Two qubits with XX coupling, and one mode with transverse coupling

With Pauli matrices X, Y, Z and an untruncated oscillator a, in units of a's quantum,
H = 0.25(Z₁ + Z₂) − 0.25X₁X₂ + a†a + 0.8X₁(a + a†).
Bound the ground energy E from below, by sums of squares and by constraints on the ground state's moments.

Bounds are rounded outwards (lower ones down, upper ones up). Gaps and percentages come from the printed numbers, unless stated otherwise.

H is real and commutes with Z₁Z₂(−1)^(a†a). A Ritz state with up to 10 quanta gives E ≤ −1.06935576, which is S ≈ 0.510 below the uncoupled level at −0.559. Dropping the square A†A with A = 0.8X₁ + a leaves −0.64 + 0.25(Z₁ + Z₂) − 0.25X₁X₂, so E ≥ −1.1991, a gap of 0.25 S.

Any other squares A†A may be dropped too, if what remains acts on the qubits alone. Letting A combine a, a† and qubit operators of the same symmetry gives −1.1045, closing 73% of that gap. Further terms in A, the best pair first, with the runners-up in brackets:
Z₁Z₂a and Z₁Z₂a†: −1.0778, 93% closed (in their place, the pair with Z₁a would reach about −1.0820 and that with Y₁Y₂a −1.0846).

Pruned and rounded, such a certificate is H = R + Σ Qᵢⱼvᵢ†vⱼ, with Q positive semidefinite and given by its lower triangle:
v = (X₁, iY₁, iY₁Z₂, Z₁X₂, a, a†, Z₁Z₂a, Z₁Z₂a†),
Q = [0.508; −0.108, 0.135; 0.029, 0.058, 0.194; 0.021, −0.071, −0.021, 0.043; 0.508, −0.041, 0.088, −0.017, 0.552; 0.064, −0.041, −0.032, 0.017, 0.045, 0.019; −0.06, 0.032, 0.257, 0.012, −0.015, −0.045, 0.414; 0.06, −0.032, −0.029, 0.012, 0.045, 0.015, −0.045, 0.015].
Expanding reproduces H's terms with oscillators, here up to adjoints:
X₁a: 0.508 + 0.064 + 0.257 − 0.029 = 0.8
a†a: 0.552 + 0.019 + 0.414 + 0.015 = 1
iY₁a: 0.041 − 0.041 = 0
iY₂a: −0.012 + 0.012 = 0
X₁Z₂a: 0.032 − 0.032 = 0
iY₁Z₂a: 0.06 + 0.06 − 0.088 − 0.032 = 0
Z₁X₂a: −0.017 + 0.017 = 0
a²: 0.045 − 0.045 = 0
Z₁Z₂a²: 0.045 − 0.045 = 0
Z₁Z₂a†a: −2·0.015 + 2·0.015 = 0
What remains is R = −0.914 + 0.034Z₁ + 0.134Z₂ − 0.108X₁X₂ + 0.028Z₁Z₂, whose lowest eigenvalue gives E ≥ −1.09. This short version closes 84% of the first gap.

Allowing every A that is linear in the oscillator is the same as minimizing ⟨H⟩ over moments of degree 2 with all ⟨A†A⟩ ≥ 0, and gives −1.0768. An eigenstate also has ⟨[H, O]⟩ = 0, which that optimum violates. Of the most violated cases, these four gain most, with shares from unrounded bounds:
[H, iX₁Y₂a†a] = 0.8i(Y₂a − Y₂a†) + 0.5Z₂a†a + 0.5(X₁X₂a†a − Y₁Y₂a†a) has the mean −0.061. Imposed alone, it closes 32% of what is left.
[H, X₁Z₂a] = −0.8Z₂ + 0.5iY₂a − X₁Z₂a + 0.5iY₁Z₂a has the mean −0.045. Imposed alone, it closes 31% of what is left.
[H, iY₂a] = −0.8iX₁Y₂ + 0.5X₂a − iY₂a + 0.5X₁Z₂a has the mean 0.038. Imposed alone, it closes 10% of what is left.
[H, X₁a] = −0.8 − X₁a + 0.5iY₁a has the mean 0.026. Imposed alone, it closes 8.7% of what is left.
A ground state has ⟨O†[H, O]⟩ ≥ 0 as well, since O cannot lower its energy. One case limits the fourth moment:
O = a²: ⟨1.6X₁a†²a + 2a†²a²⟩ ≤ 0.

In the table O runs over the products whose commutator fits the degree, and ⟨Oᵢ†[H, Oⱼ]⟩ is a positive matrix.
constraints | moments | lower bound | gap/S | time
degree 2: squares | 27 | −1.0768 | 0.015 | 10 ms
and [H, O] | 27 | −1.0716 | 0.0044 | 20 ms
and O†[H, O] | 27 | −1.06998 | 0.0012 | 60 ms
degree 4: squares alone | 65 | −1.0768 | 0.015 | 40 ms
and O†[H, O] for O = a² | 65 | −1.06963 | 5.4e-4 | 30 ms
and [H, O] | 65 | −1.069437 | 1.6e-4 | 40 ms
and O†[H, O] | 65 | −1.06935579* | 5.9e-8 | 0.2 s
*Proved, but the solver was too inaccurate to tell whether these constraints give more.
Squares of degree 4 alone gain nothing, as their quartic terms cannot cancel. The solver's residuals are bounded with the ground state's ‖aᵏψ‖ ≤ 0.8ᵏ, which follows from taking those powers for O. Maximizing ⟨H⟩ under the last row's constraints gives E ≤ −1.0693557 with no trial state.

With ⟨H⟩ held below the Ritz bound, the sixth row encloses these moments of the equal mixture of ground states:
moment | first row's optimum (uncertified) | proved
⟨Z₁⟩ | −0.419 | [−0.407, −0.405]
⟨Z₂⟩ | −0.808 | [−0.7960, −0.7956]
⟨X₁X₂⟩ | 0.585 | [0.5966, 0.5973]
⟨X₁a⟩ | −0.720 | [−0.7019, −0.7014]
⟨a²⟩ | 0.576 | [0.5611, 0.5615]
⟨a†a⟩ | 0.528 | [0.5027, 0.5033]